Vibrational levels v = 0 to 7 of ⁷Li¹³⁷Ba

The ²Σ⁺ state of ⁷Li¹³⁷Ba, not rotating and with electron spin ignored, is modelled in cm⁻¹ on the whole line by

H = −2.185 d²/dx² + V, V = 3479y² + 320y³ − 410y⁴ − 370y⁵ + 70y⁶, y = 1 − e⁻ˣ < 1.

Here x = 0.93(r − 3.737) for a bond length r in Å, and the reduced mass 6.674 u gives the kinetic coefficient K = 2.185. V was fitted to B3LYP/def2-TZVPP energies from 3.17 to 4.87 Å (rms error 1 cm⁻¹ about its unrounded minimum) and made to keep a single well outside that range; the rounded numbers define H.

Enclose the eigenvalues E₀ < … < E₇. Could a single Morse curve have these 8 levels? All claims are about this model, not about experiment.

Bounds, including derived ones and any figure marked "at least", are rounded outwards (lower ones down, upper ones up). Unless stated otherwise, widths and differences come from the printed numbers.

A lower bound on E₇ from a trial function needs one on E₈ first. The Morse curve M = 3090y² − 1 lies under V, since V − M ≈ 1 + 389y² + 320y³ − 410y⁴ − 370y⁵ + 70y⁶ is never negative for y ≤ 1 (Sturm's theorem). Its levels, 164.3368(v + ½) − 2.185(v + ½)² − 1, are lower bounds by the min–max principle: E₀ ≥ 80.6, E₁ ≥ 240.5, E₂ ≥ 396.1, E₃ ≥ 547.4, E₄ ≥ 694.2, E₅ ≥ 836.7, E₆ ≥ 974.8, E₇ ≥ 1108.6 and E₈ ≥ 1237.9.

As trial functions take φ_v = exp(−(39.07 − v)x − 39.3e⁻ˣ) L_v^(78.14 − 2v)(78.6e⁻ˣ), with L a Laguerre polynomial. They are the eigenfunctions of a Morse curve close to 3374.7(y + 0.00687)², and their mean energies ε and variances σ² are rational. Kato's inequalities, ε − σ²/(β − ε) ≤ E_v ≤ ε + σ²/(ε − α) for E_(v−1) ≤ α < ε < β ≤ E_(v+1), pass each level's best bound so far to its neighbour. Going down, the first step is 1175.636 − 67.86/(1237.9 − 1175.636) for E₇. Going up from E₀ ≤ 86.59, the first step is 256.267 + 34.33/169.677 for E₁.

v | ε | σ² | lower | upper
0 | 86.587 | 18.33 | 86.47 | 86.59
1 | 256.267 | 34.33 | 256.05 | 256.47
2 | 421.340 | 32.74 | 421.13 | 421.54
3 | 581.744 | 28.37 | 581.56 | 581.93
4 | 737.424 | 28.13 | 737.23 | 737.61
5 | 888.329 | 34.38 | 888.09 | 888.56
6 | 1034.413 | 47.56 | 1034.07 | 1034.74
7 | 1175.636 | 67.86 | 1174.54 | 1176.12

Lehmann's method uses all functions at once: if (H − λ)(H − 1237.9) is negative on a j-dimensional space, at least j levels lie between λ and 1237.9, and as at most 8 lie below that, E_(8−j) > λ. Take exp(−(32.07 + k)x − 39.3e⁻ˣ) for k = 0, …, N − 1, which span φ₀ to φ₇ at N = 8. With Ritz values from above, the widths for some of the levels, in parts per million of the fundamental (169.8 cm⁻¹), are as follows. The first row is the table above, and the others are taken before rounding. Only the first row's time includes optimizing the exponents.

functions | E₀ | E₁ | E₃ | E₅ | E₆ | E₇ | time
one each | 710 | 2500 | 2200 | 2800 | 3900 | 9300 | 800 ms
N = 8 | 0.0034 | 0.26 | 56 | 450 | 1100 | 5400 | 8 ms
N = 12 | <0.001 | <0.001 | <0.001 | 0.012 | 1.2 | 490 | 10 ms
N = 16 | <0.001 | <0.001 | <0.001 | <0.001 | 0.0026 | 0.85 | 20 ms

Combining the same 8 functions divides the width by 210000 for E₀, and by 1.7 for E₇. For v = 2 and 3, ε is provably below E_v (by up to 0.018), so the mean alone would have been a false upper bound. The best of these enclosures for ⁷Li¹³⁷Ba, rounded outwards, are:

v | E_v | E_v − 2E_(v−1) + E_(v−2)
0 | [86.49304, 86.49305] | –
1 | [256.25632, 256.25633] | –
2 | [421.35758, 421.35759] | [−4.66204, −4.66200]
3 | [581.75858, 581.75859] | [−4.70028, −4.70024]
4 | [737.41923, 737.41924] | [−4.74037, −4.74033]
5 | [888.29819, 888.29820] | [−4.78171, −4.78167]
6 | [1034.35348, 1034.35349] | [−4.82369, −4.82365]
7 | [1175.54302, 1175.54318] | [−4.86577, −4.86558]

A Morse spectrum has equal second differences, so these levels are not one. Extrapolating it from the lowest three gives 21E₂ − 35E₁ + 15E₀ for v = 7. That lies in [1176.93323, 1176.93394], and is too high by at least 1.3 cm⁻¹.

Gaps and ratios use the printed bounds unless stated. Intermediate decimals and uncertified values are each rounded from full precision.